The best order of 6 unequal ions on a ring

6 classical particles move on a circle of radius 1: 3 of kind A (charge q = 1), 1 of kind B (charge q = 3) and 2 of kind C (charge q = 6). A pair at chord distance r adds qq′/r. Find the order in the ground state, and enclose its energy E₀.

Bounds, including the cost of other orders, are rounded outwards (lower ones down, upper ones up), and the closest rival's energy down and its slack up. Percentages come from the printed bounds.

Clusters first. Each pair is best off diametrically opposite, which gives AA 3 × 0.5, AB 3 × 1.5, AC 6 × 3, BC 2 × 9, CC 1 × 18. So E₀ ≥ 60. The sum of a triple's three such pair energies has the minimum (certified as below) AAA 1.732 (×1), AAB 3.954 (×3), AAC 7.158 (×6), ABC 14.895 (×6), ACC 26.110 (×3), BCC 41.122 (×1). Each pair lies in 4 triples, and dividing the total by 4 gives E₀ ≥ 66.34. The 15 clusters of 4, divided by 6, give 71.43. The 6 clusters of 5, divided by 4, give 75.97.

In a fixed cyclic order a pair's angle θ stays between 0 and 2π, and with r = 2 sin(θ/2) its energy has a second derivative of at least (1/8)qq′. Under shifts δ with Σqδ = 0, the pairs' Taylor terms ½ × (1/8)qq′(δ − δ′)² add up to (9/8)Σqδ², as Σq = 18. So trial angles with net torques G (per radian) bound their whole order by E ≥ E_trial − Σ (2/9)G²/q. Take ABACAC at 0, 49, 97, 162, 229, 296 degrees. For each later particle, a row gives the distance, the pair energy and the torque on that particle, each calculated from the angles.
A₁ | 0.829, 3.6171, 3.969 | 1.498, 0.6676, 0.295 | 1.975, 3.0374, 0.241 | 1.82, 0.5495, −0.125 | 1.06, 5.6612, −4.53
B₂ | 0.813, 3.6879, 4.142 | 1.668, 10.7928, 3.572 | 2, 1.5, 0 | 1.668, 10.7928, −3.572
A₃ | 1.075, 5.5835, 4.382 | 1.827, 0.5473, 0.122 | 1.973, 3.0417, −0.255
C₄ | 1.104, 5.4354, 4.106 | 1.841, 19.5545, 4.15
A₅ | 1.104, 5.4354, 4.106
particle | G | slack
A₁ | 0.15 | 0.0050
B₂ | −0.173 | 0.0022
A₃ | 0.188 | 0.0079
C₄ | −0.061 | 0.00014
A₅ | −0.003 | 2.0×10⁻⁶
C₆ | −0.101 | 0.00038
The rows' pair energies sum to 13.5328 + 26.7735 + 9.1725 + 24.9899 + 5.4354. The minimum for ABACAC is therefore in [79.888, 79.905].

trial for ABACAC | lower | upper | gap/E₀
equal spacing | 77.1 | 80.9 | 4.8%
equilibrium rounded to 5° | 79.54 | 79.96 | 0.53%
equilibrium rounded to 1° | 79.888 | 79.905 | 0.021%
equilibrium rounded to 0.1° | 79.90257 | 79.90273 | 0.00020%
Measured from the final upper bound, the cluster bounds leave 25%, 17%, 11% and 4.9%.

The closest rival, AACABC, taken at 0, 33, 97, 162, 211, 296, has the torques −0.038, 0.068, −0.038, −0.106, −0.019, 0.132, so it can't go below its energy less its slack, 79.9740 − 0.0046 = 79.9694. Certifying all 6 orders (up to rotation and reflection) at their equilibria, in interval arithmetic, took 0.02 s.
rank | order | spacings, each to the nearest degree | E, at least
1 | ABACAC | 49, 49, 64, 67, 67, 64 | 79.90270
2 | AACABC | 33, 64, 65, 49, 85, 64 | 79.9733
3 | AABCAC | 32, 47, 85, 67, 67, 63 | 80.074
4 | AAACBC | 31, 31, 62, 86, 86, 62 | 80.212
5 | AABACC | 32, 46, 48, 64, 107, 63 | 80.312
6 | AAABCC | 31, 30, 46, 85, 107, 62 | 80.556
The first equilibrium's energy is at most 79.90271. So 79.90270 ≤ E₀ ≤ 79.90271, and the ground state is ABACAC. Any inequivalent order costs at least 0.070 more, about 0.088% of E₀.